Zero-point energy of ²⁰⁹Bi¹⁶O⁻ from local energies

The ³Σ⁻ state of ²⁰⁹Bi¹⁶O⁻, not rotating and with electron spin ignored, is modelled in cm⁻¹ on the whole line by

H = −2.905 d²/dx² + V, V = 36070y² − 900y³ + 2300y⁴, y = 1 − e⁻ˣ < 1.

Here x = 1.6(r − 1.991) for a bond length r in Å, and the reduced mass 14.858 u gives the kinetic coefficient K = 2.905. V was fitted to B3LYP/def2-TZVPPD energies from 1.78 to 2.32 Å (rms error 2 cm⁻¹ about its unrounded minimum) and made to keep a single well outside that range; the rounded numbers define H.

Enclose the lowest eigenvalue E₀, and test the spectroscopic formulas for ²⁰⁹Bi¹⁶O⁻ against it. All claims are about this model, not about experiment.

Bounds, including any figure marked "at least", are rounded outwards (lower ones down, upper ones up). Slacks and percentages come from the printed numbers.

Expanding, V = 36070(x² − 1.025x³ + 0.6845x⁴ + …). Perturbation theory then gives levels Y₀₀ + ωₑ(v + ½) − ωₑxₑ(v + ½)², with ωₑ = 2√(2.905·36070) = 647.405128, ωₑxₑ = 2.739262 and Dunham's constant Y₀₀ = 0.078129.

A Morse curve D(y − η)² has levels (2v + 1)√(KD)(1 − η) − K(v + ½)². With D = 35998 and η = 4.4×10⁻⁵, V minus that curve is about −6.969×10⁻⁵ + 3.168y + 72y² − 900y³ + 2300y⁴, which is at least −0.029 (lowest at y = −0.017). So

E₀ ≥ √(2.905·35998)·0.999956 − 2.905/4 − 0.029 ≥ 322.60.

For A = d/dx + W(y), H = K A†A + U with U = V − KW² + K(1 − y)dW/dy, so E₀ ≥ min U. A linear W repeats the Morse comparison. A term wy² in W would cancel the −900y³ at w ≈ −1.39, and keeps U bounded below for |w| < √(2300/2.905) = 28.1. Take

W = −0.51246 + 111.47y − 1.39y²,
U ≈ 323.0575 − 0.006297y − 22.32y² + 0.2206y³ + 2294y⁴.

U has minima 323.0035 at y = −0.070 and 323.0028 at y = 0.070, so E₀ ≥ 323.002. That removes 81% of the Morse bound's slack. It is still 0.093 under the best upper bound below, 323.0952755. In an uncertified grid solution the discarded K⟨A†A⟩ accounts for 6.8×10⁻⁵ cm⁻¹, and the rest is the mean of U above the bound.

From above, take φ = exp(−110.98x − 111.5e⁻ˣ). Integrating by parts, 223⟨yⁿ⁺¹⟩ = (1.04 − n)⟨yⁿ⟩ + n⟨yⁿ⁻¹⟩, so ⟨y⟩ = 0.004664, ⟨y²⟩ = 0.00448514147, ⟨y³⟩ = 2.2518×10⁻⁵ and ⟨y⁴⟩ = 6.01403×10⁻⁵. The kinetic energy is 2.905·110.98/2, and

E₀ ≤ ⟨H⟩ ≈ 161.198450 + 161.779053 − 0.020267 + 0.138323, at most 323.09556.

The local energy Hφ/φ ≈ 323.122 + 12.96y − 45.69y² − 900y³ + 2300y⁴ has variance σ² = 0.60522. Also V ≥ 36000y² − 1, which puts E₁ above 962.6. Temple's inequality, E₀ ≥ ⟨H⟩ − σ²/(E₁ − ⟨H⟩), then lowers ⟨H⟩ by 0.60522/(962.6 − 323.09556) ≈ 0.000946, to E₀ ≥ 323.09461.

Now multiply φ by a polynomial F(y). Any positive ψ gives Barta's bound E₀ ≥ min Hψ/ψ, which is the factorization with W = −ψ′/ψ; a linear program chooses F for it. Temple's bound uses the F of lowest energy (Ritz's). Each slack is the distance below 323.0952755, relative to the anharmonic shift |E₀ − ωₑ/2| = 0.607.

degree ≤ | Barta | slack | Temple | slack | Ritz (upper) | time
0 | 317.17 | 976% | 323.09461 | 0.11% | 323.09556 | 100 ms
2 | 322.48 | 101% | 323.09468 | 0.098% | 323.09554 | 400 ms
4 | 323.021 | 12% | 323.0952748 | 0.00012% | 323.0952757 | 500 ms
6 | 323.09470 | 0.095% | 323.0952754 | 1.6×10⁻⁵% | 323.0952755 | 800 ms
8 | 323.095246 | 0.0049% | 323.0952754 | 1.6×10⁻⁵% | 323.0952755 | 1.3 s

Barta's certificate for degree ≤ 4 is F = 1 − 0.00751y + 0.012y² + 0.474y³ + 0.18y⁴. Its local energy dips to 323.0213 at y = −0.065 and 323.0212 at y = 0.064, while φ has an rms width of 0.067 in y. Sturm's theorem shows that neither F nor (H − 323.021)(Fφ)/φ has a root with y ≤ 1.

Barta's bound passes Temple's for φ alone at degree 6. For ²⁰⁹Bi¹⁶O⁻ the best enclosure is 323.0952754 ≤ E₀ ≤ 323.0952755 cm⁻¹. Hence ωₑ/2 = 323.703 is too high by at least 0.60, ωₑ/2 − ωₑxₑ/4 = 323.0177 is too low by at least 0.077 and ωₑ/2 − ωₑxₑ/4 + Y₀₀ = 323.095878 is too high by at least 0.00060.

Gaps and ratios use the printed bounds unless stated. Intermediate decimals and uncertified values are each rounded from full precision, but the tested formulas use the printed constants. The final lower bound is the table's at degree 6, and the worked certificates are lower rungs.